The one-dimensional soft-Coulomb model of [He–He–H]⁺

Four electrons on a continuous line repel by w(r) = 1/√(r² + 1), in atomic units. Fixed nuclei of charges 2, 2 and 1 at x = −3, 0 and 3 attract each with v(x) = −2/√((x + 3)² + 1) − 2/√(x² + 1) − 1/√((x − 3)² + 1). E is the lowest singlet, and E′ the lowest triplet. Nuclear repulsion is not included.

Bounds, including those on v, orbital energies and Onsager's cost, are rounded outwards (lower ones down, upper ones up). Gaps and the percentage recovered come from the printed numbers.

Cutting the line at ±12 with Neumann conditions can only lower E, and v ≥ −0.454 outside. With one, two, three or four electrons out there, their repulsion dropped and the rest bounded as below, the energy is at least −5.921 − 0.454 = −6.375, −4.550 − 2 × 0.454 = −5.458, −2.553 − 3 × 0.454 = −3.915 or −4 × 0.454 = −1.816. So a lower bound for |x| < 12 holds on the whole line, up to −6.375.

At the nuclei, v(−3) = −2 − 2/√10 − 1/√37 = −2.797, v(0) = −2/√10 − 2 − 1/√10 = −2.949 and v(3) = −2/√37 − 2/√10 − 1 = −1.961. Inside the cuts, orbitals 1 to 6 have energies of at least −2.553, −2.260, −1.791, −1.487, −1.151, −0.886. Dropping w gives E ≥ −2 × 2.553 − 2 × 2.260 = −9.626.

Onsager: w is positive definite, so the four electrons with countercharges 1.4, 1.4 and 0.7 at −3, 0 and 3 have energy ≥ 0, self-terms included. In place of their repulsion, v becomes −0.6/√((x + 3)² + 1) − 0.6/√(x² + 1) − 0.3/√((x − 3)² + 1), at a cost of ½(4 + 1.4² + 1.4² + 0.7²)w(0) + 2.94w(3) + 0.98w(6) ≤ 5.296. The new levels inside the cuts give E ≥ −2 × 0.720 − 2 × 0.532 − 5.296 = −7.800, recovering 66% of w's effect (about 2.78).

A preliminary trial state gives E ≤ −6.84. Bazley's inequality w ≥ P[P(w + c)⁻¹P]⁻¹P − c holds for any projection P and shift c > 0. If P keeps the orbital products with energy under the cutoff −6.84 + 6c, all others stay at or above −6.84, and a finite matrix gives the bound. Projected singly, the pairs in the orbitals (1,1,2,2), even or odd under exchange, would trade means for harmonic means:
pair | number | ⟨w⟩ | 1/⟨1/(w + 0.02)⟩ − 0.02
(1,1) even | 1 | 0.648 | 0.549
(1,2) odd | 3 | 0.532 − 0.149 ≈ 0.383 | 0.341
(1,2) even | 1 | 0.532 + 0.149 ≈ 0.681 | 0.582
(2,2) even | 1 | 0.566 | 0.421
First order is about −9.626 + 0.648 + 3 × 0.383 + 0.681 + 0.566 ≈ −6.582. The cutoff −6.72 keeps 107 singlets and gives −6.863. The best trial state's main configurations in the first eight orbitals have these uncertified weights.
orbitals | energy | in that matrix's lowest state | in the best trial state
(1,1,2,2) | −2 × 2.553 − 2 × 2.260 = −9.626 | 0.5862 | 0.5765
(1,1,2,4) | −2 × 2.553 − 2.260 − 1.487 = −8.853 | 0.1538 | 0.1568
(1,2,2,3) | −2.553 − 2 × 2.260 − 1.791 = −8.864 | 0.1265 | 0.1249
(1,1,2,3) | −2 × 2.553 − 2.260 − 1.791 = −9.157 | 0.0953 | 0.0993
(1,1,3,3) | −2 × 2.553 − 2 × 1.791 = −8.688 | 0.0095 | 0.0098
(1,2,3,4) | −2.553 − 2.260 − 1.791 − 1.487 = −8.091 | 0.0048 | 0.0047
(1,1,2,6) | −2 × 2.553 − 2.260 − 0.886 = −8.252 | 0.0044 | 0.0047
all others | – | 0.0195 | 0.0233

Rayleigh–Ritz with walls at ±12 gives upper bounds, and gaps are relative to w's effect, 2.78.
c | cutoff | Neumann states | lower | upper | gap | time
0.02 | −6.72 | 107 | −6.863 | −6.846 | 0.61% | 0.17 s
0.15 | −5.94 | 272 | −6.8547 | −6.8477 | 0.25% | 0.26 s
0.3 | −5.04 | 668 | −6.8516 | −6.8484 | 0.12% | 0.67 s
With fewer states, Neumann cuts at ±5 give −6.925 inside but only −7.385 outside, and walls there give −6.767. Neumann cuts at ±7 give −6.853 inside and −6.789 outside, and walls there give −6.847. Altogether −6.8516 ≤ E ≤ −6.8484.

The same method encloses the other state.
state | bound without w (inside the cuts) | main orbitals and weight | lower | upper | minus E
lowest triplet | −9.157 | (1,1,2,3), 58% | −6.7131 | −6.7101 | [0.1353, 0.1415]

Moving the three nuclei gives:
spacings | nuclear repulsion | that plus E | E′ − E
2, 2 | 6w(2) + 2w(4) = 3.1684 | [−4.6066, −4.6025] | [0.2556, 0.2638]
2.5, 2.5 | 6w(2.5) + 2w(5) = 2.6206 | [−4.6466, −4.6432] | [0.1844, 0.1938]
3, 3 | 6w(3) + 2w(6) = 2.22616 | [−4.6255, −4.6222] | [0.1353, 0.1415]
3.5, 3.5 | 6w(3.5) + 2w(7) = 1.9312 | [−4.5910, −4.5858] | [0.1002, 0.1102]
4.5, 4.5 | 6w(4.5) + 2w(9) = 1.5224 | [−4.5312, −4.5252] | [0.0693, 0.0817]
So along this path the total has a local minimum between (2, 2) and (3, 3).